The transverse-field Ising model on a gyroelongated triangular pyramid, at Γ = 1.5

With Pauli matrices on 7 sites, H = C − Γ Σ Xᵢ and C = Σ J ZᵢZⱼ over 15 bonds:
J = −1 on 1–2, 1–3, 1–4, 1–5, 1–7, 2–3, 2–5, 2–6, 2–7, 3–4, 3–6, 3–7, 4–5, 4–6, 5–6
Bound the lowest energy E₀.

Bounds are rounded outwards (lower ones down, upper ones up), and the values g(b) are rounded down before they are summed. Errors come from the printed bounds.

C is least, −15, in 2 configurations, such as all up. So −15 − 7×1.5 = −25.5 ≤ E₀ ≤ −15. Give each site half of its bonds' energy, of size at most ½Σ|J|. Xᵢ anticommutes with that, so E₀ ≥ −√(1.5² + 1.5²) − 3×√(1.5² + 2²) − 3×√(1.5² + 2.5²) ≥ −18.368.

No off-diagonal element is positive, so E₀ ≥ min Hψ/ψ over configurations, for any ψ > 0 (Barta). Take ψ = r^(C/2) with r = 0.71. If flipping site i raises C by 2bᵢ, then Hψ/ψ = Σ g(bᵢ) with g(b) = −b/2 − 1.5×0.71ᵇ, which is at least −2.771 at b = 5, −2.382 at 4, −2.037 at 3, −1.757 at 2, −1.565 at 1, −1.5 at 0, −1.613 at −1, −1.976 at −2, −2.691 at −3, −3.903 at −4, −5.814 at −5. The worst configuration at each value of C:
C | configurations | down spins of the worst | Hψ/ψ
−15 | 2 | {} | 3g(5) + 3g(4) + g(3) ≥ −17.496
−9 | 2 | {1…6} | 3g(4) + 3g(3) + g(−3) ≥ −15.948
−7 | 6 | {4} | g(5) + 3g(3) + 2g(2) + g(−4) ≥ −16.299
−5 | 6 | {1} | g(4) + 2g(3) + 2g(2) + g(1) + g(−5) ≥ −17.349
−3 | 14 | {1,2,4,5,6} | g(4) + 2g(2) + 2g(1) + g(−1) + g(−3) ≥ −13.33
−1 | 30 | {1…5} | g(3) + 2g(2) + 2g(1) + g(−3) + g(−4) ≥ −15.275
1 | 24 | {1,2} | 2g(2) + g(1) + g(0) + g(−1) + 2g(−3) ≥ −13.574
3 | 26 | {2,4} | 3g(1) + 2g(0) + g(−4) + g(−5) ≥ −17.412
5 | 18 | {2,3,4,5} | 2g(0) + 3g(−1) + g(−3) + g(−4) ≥ −14.433
So Barta's bound is E₀ ≥ −17.496.

The eigenvector certifies −16.91902 ≤ E₀ ≤ −16.91901. It has mean X ≈ 0.37, and weight ≈ 0.78 on the 2 minima of C. Optimized Barta and Rayleigh bounds, with sizes counted after symmetry, and errors from that upper end relative to the 1.91901 that it gains below −15:
  log ψ ∝ C (1 parameter): −17.481 (29%) and −16.761 (8.2%)
  a weight per bond (4 parameters): −17.326 (21%) and −16.765 (8.0%)
  + ZᵢZⱼ at distance 2 (6 parameters): −17.128 (11%) and −16.847 (3.8%)
  + any function of each bᵢ (12 parameters): −16.930 (0.57%) and −16.91820 (0.042%)
Minimizing ⟨H⟩ subject only to ⟨O†O⟩ ≥ 0 needs no enumeration. It gives −17.209 (15%; 21 moments) with O spanned by 1 and single Paulis, −17.209 (15%; 46 moments) with bond ZZ too and −16.935 (0.83%; 222 moments, 0.2 s) with all bond strings.

The two simple lower bounds at other fields, each retuned:
Γ | anticommutation ≥ | r | Barta ≥ | E₀ ≤
0.25 | −15.11 | 0.49 | −15.10 | −15.05
1 | −16.59 | 0.646 | −16.13 | −15.84
3 | −25.89 | 0.829 | −24.49 | −23.26
10 | −71.63 | 0.9485 | −70.85 | −70.42